A lower bound from overlapping impurity models for a 12-site piece of the triangular lattice in the Hubbard model

The sites, with one orbital each, lie on a triangular grid:

     1
   2   3
 4       5   6   7
   8   9      10  11
    12

The 16 nearest-neighbour bonds are 1–2–3, 5–6–7, 8–9, 10–11, 1–3, 2–4, 3–5, 4–8, 5–9, 6–10, 7–10, 7–11, 8–12 and 9–12. The Hamiltonian is H = −t Σ hᵢⱼ + U Σ nᵢ↑nᵢ↓, where hᵢⱼ = Σσ (c†ᵢσ cⱼσ + h.c.) hops along a bond. Here t = 1 and U = 2, so energies are in units of t.

We bound E₀, the lowest energy of this finite lattice model with six electrons, by writing H as small impurity models plus free electrons.

Bounds are rounded outwards (lower ones down, upper ones up). Gaps and their percentages come from the printed numbers.

The one-electron levels are −2.760, −2.466, −2, −1.154, −0.282, 0.342, 1 (three times), 1.379, 1.744 and 2.198, so six free electrons close a shell below a gap of 0.846. The best determinant found gives −12.837 and a Lanczos vector of spin 0 over 48,400 determinants gives E₀ ≤ −13.143. The difference, 0.306, serves as the correlation energy.

Let P be the spin-summed density matrix of free electrons at a temperature τ. For τ = 0.5, the best of seven tried for single sites, the chemical potential is −1.50 and the occupations, each rounded from its full value, are 1.85, 1.75, 1.47, 0.67, 0.16, 0.05, 0.01 (×4) and under 0.01 (×2). In P, site i is tied to just one other orbital, its bath fᵢ ∝ Σ Pᵢⱼcⱼ over j ≠ i. Since 2n↑n↓ = (n − 1)² + (n − 1), we take from H, for each site, the two-orbital piece (nᵢ − 1)² − vΣσ(c†ᵢσfᵢσ + h.c.) + a(nᵢ − 1) + b(Σσ f†ᵢσfᵢσ − 1), with fᵢ normalized. What remains has no interaction, and the lowest energies of all the parts add up to a lower bound, although the fᵢ overlap. A piece's lowest energy is taken over all electron numbers. Below, fᵢ is row i of 100P, rounded and without its smallest entries, for the first of the equivalent sites; v, a and b are tuned; and the slack is the piece's mean in the symmetry-averaged trial state less its bound.

sites | fᵢ ∝ | v | a | b | energy ≥ | slack
1, 12 | 46c₂ + 45c₃ + 15c₄ + 13c₅ − 5c₁₂ − 3c₉ | 0.65 | 1.77 | 0.35 | −1.2493 | 0.029
2, 8 | 47c₃ + 46c₁ + 31c₄ + 11c₅ + 8c₈ | 0.75 | 1.61 | 0.48 | −1.2979 | 0.040
3, 9 | 47c₂ + 45c₁ + 32c₅ + 13c₄ + 10c₆ + 7c₉ − 3c₁₁ − 3c₁₂ | 0.77 | 1.67 | 0.48 | −1.3537 | 0.034
4 | 31c₂ + 31c₈ + 15c₁ + 15c₁₂ + 13c₃ + 13c₉ − 4c₆ | 0.37 | 1.66 | 0.15 | −0.8611 | 0.009
5 | 32c₃ + 32c₉ + 30c₆ + 13c₁ + 13c₁₂ + 11c₂ + 11c₈ + 10c₇ + 10c₁₀ | 0.49 | 1.65 | 0.25 | −0.9793 | 0.015
6 | 43c₇ + 43c₁₀ + 30c₅ + 26c₁₁ + 10c₃ + 10c₉ − 4c₄ | 0.62 | 1.72 | 0.34 | −1.1787 | 0.007
7, 10 | 53c₁₀ + 43c₆ + 42c₁₁ + 10c₅ | 0.96 | 2.04 | 0.59 | −1.8011 | 0.015
11 | 42c₇ + 42c₁₀ + 26c₆ − 3c₃ − 3c₉ | 0.59 | 1.92 | 0.29 | −1.2739 | 0.010

The 12 pieces add up to at least −15.697. H's one-body matrix less theirs has eigenvalues e = −3.330, −3.006, −2.560, −2.557, −2.554, −2.553, −2.281, −2.021, −1.803, −1.614, −1.018 and −0.663, and the remainder is Σ e(n − 1) over those orbitals, plus (U/2)(6 − 12) = −6. With 6 electrons Σ e(n − 1) is at least 8.168, so E₀ ≥ −6 + 8.168 − 15.697 = −13.529. The 12 pieces' slacks add up to 0.277, which is 72% of the 0.386 between this and the upper bound. The pieces take so much hopping that the gap at the Fermi level shrinks from 0.846 to almost nothing in the remainder.

With P unrounded, τ sets how far the baths reach. A piece can also be a bond with its baths (orthogonalized to it and each other), any one-body terms and tuned shares of U. Each bound is found and verified in about 0.3 s for sites and 1.1 s for bonds, and gaps are shares of the correlation energy.

τ | neighbours' share of Σ Pᵢⱼ², i ≠ j | E₀ ≥ from 12 sites | gap | E₀ ≥ from 16 bonds | gap
0.1 | 83% | −13.469 | 107% | −13.233 | 29%
0.2 | 85% | −13.461 | 104% | −13.265 | 40%
0.3 | 88% | −13.446 | 99% | −13.277 | 44%
0.5 | 91% | −13.420 | 91% | −13.281 | 45%
0.7 | 94% | −13.433 | 95% | −13.284 | 46%
1 | 96% | −13.450 | 100% | −13.292 | 49%
2 | 99% | −13.466 | 106% | −13.316 | 57%

At τ = 0.1, the 20 connected triples with their baths (up to six orbitals, 47 s) give E₀ ≥ −13.176, a gap of 11%. Without baths, the bounds and gaps are −14.453 (428%) for sites, −14.073 (304%) for bonds, −13.549 (133%) for triples and −13.337 (63%) for connected sets of four. At best, −13.176 ≤ E₀ ≤ −13.143. At other U, the best of those temperatures give:

U | best determinant | E₀ ≤ | τ | E₀ ≥ from sites | gap | τ | E₀ ≥ from bonds | gap
0.5 | −14.0447 | −14.0661 | 0.1 | −14.0910 | 116% | 0.1 | −14.0736 | 35%
1 | −13.640 | −13.722 | 0.1 | −13.814 | 112% | 0.1 | −13.748 | 32%
4 | −11.260 | −12.310 | 1 | −12.852 | 52% | 0.1 | −12.607 | 28%
8 | −9.224 | −11.379 | 2 | −12.330 | 44% | 1 | −12.078 | 32%